¹⁹³Pb in the i13/2–p3/2–f5/2–p1/2 shell model with pairing and quadrupole forces

¹⁹³Pb is modelled as eleven neutrons outside an inert ¹⁸²Pb core, in the finite basis of the orbits 0i13/2, 2p3/2, 1f5/2 and 2p1/2 at ε = 0, 0.7, 1 and 1.6 MeV. They interact only through pairing of time-reversed states, with G = 0.12 MeV (so that a J = 0 pair in one orbit gains (j + ½)G), and the force −0.012 MeV·(r₁r₂/b²)² P₂(cos θ₁₂) between distinct nucleons, for oscillator orbitals of length b. Bound the ground-state energy E, the lowest of 374,785 levels.

Bounds are rounded outwards (lower ones down, upper ones up). Gaps come from the printed numbers, and each set of other percentages is rounded to sum to 100%, counting any unlisted rest.

Some diagonal elements of the interaction V, in MeV:
i13/2–i13/2, J = 0, 2, 4, 6, 8, 10, 12: −1.01, −0.14, −0.07, 0.004, 0.07, 0.08, −0.01
i13/2–p3/2, J = 5…8: −0.07, 0.04, 0.07, −0.05
i13/2–f5/2, J = 4…9: −0.10, −0.02, 0.04, 0.07, 0.04, −0.07
p3/2–p3/2, J = 0, 2: −0.34, 0.06
p3/2–f5/2, J = 1…4: −0.07, −0.005, 0.08, −0.02
f5/2–f5/2, J = 0, 2, 4: −0.48, −0.01, 0.06
Between J = 0 pairs in i13/2, p3/2, f5/2, p1/2, V ≈ [−1.01, −0.45, −0.55, −0.32; −0.45, −0.34, −0.32, −0.31; −0.55, −0.32, −0.48, −0.36; −0.32, −0.31, −0.36, −0.12].

Average over all determinants of (i13/2)¹¹. Pair counts times means of the unrounded V are 55·0.0036 for i13/2–i13/2. With Σε = 0, this centroid gives E ≤ 0.20.

H is the sum over 55 pairs of V + (ε₁ + ε₂)/10, whose lowest eigenvalues are at least −1.684 (J = 0⁺), −0.137 (J = 2⁺), −0.118 (J = 0⁺) and −0.074 (J = 4⁺). So E ≥ 55·(−1.684) ≥ −92.62. By Sasaki's bound one pair state holds at most (11 − 1)/2 = 5 pairs, so filling the multiplets gives E ≥ 5·(−1.684) + 25·(−0.137) + 5·(−0.118) + 20·(−0.074) ≥ −13.92.

Minimizing ⟨H⟩ over two-body density matrices that obey necessary conditions gives a lower bound. Coupled to good angular momentum, the matrix has 67 entries. D, Q and G require ⟨O†O⟩ ≥ 0 for O = aa, a†a† and a†a, and T1 and T2 require ⟨O†O + OO†⟩ ≥ 0 for a†a†a† and a†a†a, in blocks labelled by the rank and parity of O. Where a row's optimum clearly violates a block not yet imposed, one is named.
conditions | blocks, largest size | E ≥ | gap | violated eigenvalue | time
D | 15, 6 | −92.62 | 4278% | G(1⁺): −4.0 | 40 ms
DQ | 30, 6 | −92.62 | 4278% | G(1⁺): −4.0 | 60 ms
DG | 35, 9 | −3.52 | 75% | Q(2⁺): −0.052 | 0.1 s
DQG | 50, 9 | −3.47 | 73% | T2(7/2⁺): −0.35 | 0.1 s
+T1 | 80, 16 | −3.26 | 63% | T2(7/2⁺): −0.15 | 0.3 s
+T2 | 115, 50 | −2.83 | 43% | – | 1 s
From above, Hartree–Fock (0.2 s) gives −0.11 and diagonalization in the better parity sector (187,318 states, 9.9 s) gives −1.92. So −2.83 ≤ E ≤ −1.92 MeV, with the lower bound from the +T2 row, whose own certificate isn't printed. Gaps to that upper bound are shares of 2.12 MeV, the trial state's gain below the centroid.

In the trial state, the DQG certificate's squares make up its gap of 1.55 MeV (G 68%, D 24%, Q 8%). Of its 20 G blocks, these matter most. Listed, from unrounded values, are the lowest eigenvalue at the DQ optimum, the MeV lost if the block is dropped, its squares' value in the trial state, and the main transitions in its leading square.
block | eigenvalue | loss | value | transitions
(1⁺) | −4.02 | 0.51 | 0.17 | 66% i13/2→i13/2, 21% f5/2→f5/2, 10% p3/2→p3/2
(5⁻) | −3.85 | 0.18 | 0.16 | 59% p3/2→i13/2, 24% f5/2→i13/2, 13% i13/2→p3/2
(3⁺) | −4.02 | 0.18 | 0.20 | 99% i13/2→i13/2
(6⁻) | −3.91 | 0.13 | 0.14 | 68% p1/2→i13/2, 13% p3/2→i13/2, 12% f5/2→i13/2
(5⁺) | −4.02 | 0.12 | 0.15 | 99% i13/2→i13/2
(4⁻) | −3.69 | 0.055 | 0.06 | 88% f5/2→i13/2, 12% i13/2→f5/2
(4⁺) | −3.54 | 0.035 | 0.07 | 61% i13/2→i13/2, 29% f5/2→p3/2, 10% p3/2→f5/2
(2⁺) | −3.75 | 0.027 | 0.01 | 33% f5/2→p3/2, 19% p1/2→p3/2, 15% p3/2→f5/2

The orbits' occupations (uncertified), and the number of pairs in the fullest J = 0 state, with I the total spin:
optimum | i13/2 | p3/2 | f5/2 | p1/2 | pairs | ⟨I²⟩
DQ | 6.25 | 1.64 | 2.26 | 0.85 | 55.00 | −2981.7
DQG | 7.62 | 1.56 | 1.39 | 0.43 | 2.92 | 0.1
+T1 | 8.29 | 1.25 | 1.20 | 0.26 | 2.95 | 0.0
+T2 | 8.78 | 1.06 | 0.98 | 0.18 | 2.92 | 0.4
Hartree–Fock | 11.00 | 0 | 0 | 0 | 0.71 | 47.6
diagonalization | 9.00 | 1.00 | 0.85 | 0.15 | 2.38 | 48.8
The +T2 optimum is still no state, as an odd number of nucleons has ⟨I²⟩ ≥ 3/4.

With ⟨H⟩ ≤ −1.92 added, the last rung proves that the lowest state has, on average, 6.48 to 10.77 nucleons in i13/2, 0.00 to 2.86 in p3/2, 0.00 to 2.85 in f5/2 and 0.00 to 1.14 in p1/2. So i13/2 holds at least 0.23 fewer than the 11 of simple filling.